The order of the low levels of Be₃¹⁰⁺ (line, R = 1.25 bohr)

Two electrons move in the continuum around fixed nuclei: Be(1), Be(2) and Be(3) lie on a line in that order, with spacing R, where R = 1.25. In atomic units Ĥ = h₁ + h₂ + 1/r₁₂, with h = −∇²/2 − 4/r_Be(1) − 4/r_Be(2) − 4/r_Be(3). Energies omit the nuclear repulsion, 2·16/1.25 + 16/2.5 = 32. The point group is D∞h, of whose rotations about the z axis only multiples of 45° are used to sort the states. Levels are numbered 1¹Σg⁺, 2¹Σg⁺, … in each sector. How much of their order can be proved?

Bounds are rounded outwards (lower ones down, upper ones up). Gaps come from the printed numbers.

The states of h below −3.62 are counted by the eigenvalues above 1 of its Birman–Schwinger kernel. Expanding that in 1950 Sturmians, with a bound on the rest, shows that eigenvalue number 25 is at most 0.972, so there are only 24: 6×σg + 4×σu + 3×πu + 2×πg + δg + δu. Gaussian orbitals |i⟩ approximate those, and πg + 2×πu + 3×σg + 3×σu more allow for correlation. Bounds on their residuals prove h ≥ Σ eᵢ|i⟩⟨i| − 3.62(1 − P), where P projects on all 36. These are the main ones used below, with their radius about the centre of charge, their mean inverse distance from each kind of centre (which shows where they sit) and their e:

orbital | √⟨r²⟩ | ⟨1/r_Be(1)⟩ | ⟨1/r_Be(2)⟩ | e
1σg | 0.521 | 0.88 | 3.75 | −14.496
1σu | 1.27 | 2.17 | 0.85 | −12.897
2σg | 1.25 | 2.14 | 1.15 | −12.670
1πu | 1.05 | 0.75 | 1.23 | −7.556
2σu | 1.0 | 1.08 | 1.35 | −7.368
3σg | 1.2 | 0.79 | 1.40 | −6.716
1πg | 1.4 | 0.84 | 0.80 | −6.262

Without repulsion a configuration has its bare energy, the sum of its e. A state with an electron outside P is only known to lie above −14.496 − 3.62 = −18.116, a ceiling on every bound from these orbitals. Bazley's projection restores part of the repulsion: by Cauchy–Schwarz, 1/r₁₂ is at least the operator that is (Q r₁₂ Q)⁻¹ on a set Q of configurations and 0 elsewhere, so that replacement lowers every level. Here Q holds all 1296 products, and the true Ĥ in the same space gives upper bounds (29 s). Each gap is relative to the level's distance below the one-electron ion at −14.494.

level | leading configuration (uncertified) | its bare energy | lower | upper | gap
1¹Σg⁺ | (1σg)² 76% | −14.496 − 14.496 = −28.992 | −27.230 | −27.134 | 0.76%
1³Σu⁺ | 1σg 1σu 99% | −14.496 − 12.897 = −27.393 | −26.617 | −26.608 | 0.074%
1¹Σu⁺ | 1σg 1σu 98% | −14.496 − 12.897 = −27.393 | −26.493 | −26.478 | 0.13%
1³Σg⁺ | 1σg 2σg over 99% | −14.496 − 12.670 = −27.166 | −26.356 | −26.345 | 0.093%
2¹Σg⁺ | 1σg 2σg 69% | −14.496 − 12.670 = −27.166 | −25.942 | −25.804 | 1.2%
2³Σu⁺ | 1σu 2σg 99% | −12.897 − 12.670 = −25.567 | −25.099 | −25.091 | 0.075%
3¹Σg⁺ | (1σu)² 53% | −12.897 − 12.897 = −25.794 | −25.087 | −25.062 | 0.24%
2¹Σu⁺ | 1σu 2σg 96% | −12.897 − 12.670 = −25.567 | −23.505 | −23.279 | 2.6%
4¹Σg⁺ | (2σg)² 58% | −12.670 − 12.670 = −25.340 | −23.477 | −23.255 | 2.5%
1³Πu | 1σg 1πu 98% | −14.496 − 7.556 = −22.052 | −21.072 | −21.045 | 0.41%
1¹Πu | 1σg 1πu 96% | −14.496 − 7.556 = −22.052 | −20.959 | −20.895 | 1.0%
3³Σu⁺ | 1σg 2σu 98% | −14.496 − 7.368 = −21.864 | −20.813 | −20.780 | 0.52%
3¹Σu⁺ | 1σg 2σu 97% | −14.496 − 7.368 = −21.864 | −20.631 | −20.529 | 1.7%
2³Σg⁺ | 1σg 3σg 98% | −14.496 − 6.716 = −21.212 | −20.326 | −20.307 | 0.33%
5¹Σg⁺ | 1σg 3σg 92% | −14.496 − 6.716 = −21.212 | −20.180 | −20.102 | 1.4%
1¹Πg | 1σg 1πg 87% | −14.496 − 6.262 = −20.758 | −20.030 | −20.000 | 0.54%
1³Πg | 1σg 1πg 95% | −14.496 − 6.262 = −20.758 | −20.023 | −19.992 | 0.56%
2³Πg | 1σu 1πu 94% | −12.897 − 7.556 = −20.453 | −19.743 | −19.729 | 0.27%
2¹Πg | 1σu 1πu 85% | −12.897 − 7.556 = −20.453 | −19.705 | −19.677 | 0.54%
2³Πu | 2σg 1πu 95% | −12.670 − 7.556 = −20.226 | −19.511 | −19.497 | 0.28%
2¹Πu | 2σg 1πu 93% | −12.670 − 7.556 = −20.226 | −19.510 | −19.493 | 0.34%
3³Σg⁺ | 1σu 2σu 93% | −12.897 − 7.368 = −20.265 | −19.490 | −19.473 | 0.34%

The same calculation puts every other level at −19.404 or above, so exactly 8·1 + 4·2 + 6·3 + 4·6 = 58 states lie lower, counting each level's spin and spatial degeneracy. The proved order is 1¹Σg⁺ < 1³Σu⁺ < 1¹Σu⁺ < 1³Σg⁺ < 2¹Σg⁺ < 2³Σu⁺ < 3¹Σg⁺ < {2¹Σu⁺, 4¹Σg⁺} < 1³Πu < 1¹Πu < 3³Σu⁺ < 3¹Σu⁺ < 2³Σg⁺ < 5¹Σg⁺ < {1¹Πg, 1³Πg} < 2³Πg < 2¹Πg < {2³Πu, 2¹Πu} < 3³Σg⁺, with overlapping enclosures in braces. Repulsion puts 2³Σu⁺ below 3¹Σg⁺, although 1σu 2σg starts 0.227 above (1σu)².

Separate Temple–Lehmann bounds with correlated Gaussians narrow 1¹Σg⁺ to [−27.139583, −27.139361], 1³Σu⁺ to [−26.609143, −26.609025] and 1¹Σu⁺ to [−26.4789428, −26.4788789].

Where one configuration makes up at least half of both a triplet and a singlet of the same symmetry, the best of these enclosures test Hund's rule. The means are those of the pure configuration in each spin:

configuration | levels | ⟨r₁₂⟩ | ⟨1/r₁₂⟩ | singlet − triplet | lower level
1σg 1σu | 1³Σu⁺, 1¹Σu⁺ | 1.39, 1.22 | 0.796, 0.980 | [0.1300822, 0.1302641] | triplet
1σg 2σg | 1³Σg⁺, 2¹Σg⁺ | 1.31, 1.23 | 0.822, 1.19 | [0.403, 0.552] | triplet
1σu 2σg | 2³Σu⁺, 2¹Σu⁺ | 2.35, 0.620 | 0.462, 2.37 | [1.586, 1.820] | triplet
1σg 1πu | 1³Πu, 1¹Πu | 1.13, 1.04 | 1.05, 1.25 | [0.086, 0.177] | triplet
1σg 2σu | 3³Σu⁺, 3¹Σu⁺ | 1.08, 0.995 | 1.12, 1.41 | [0.149, 0.284] | triplet
1σg 3σg | 2³Σg⁺, 5¹Σg⁺ | 1.25, 1.22 | 0.935, 1.20 | [0.127, 0.224] | triplet
1σg 1πg | 1³Πg, 1¹Πg | 1.44, 1.43 | 0.790, 0.819 | [−0.038, 0.023] | undecided
1σu 1πu | 2³Πg, 2¹Πg | 1.55, 1.54 | 0.745, 0.786 | [0.024, 0.066] | triplet
2σg 1πu | 2³Πu, 2¹Πu | 1.53, 1.53 | 0.768, 0.802 | [−0.013, 0.018] | undecided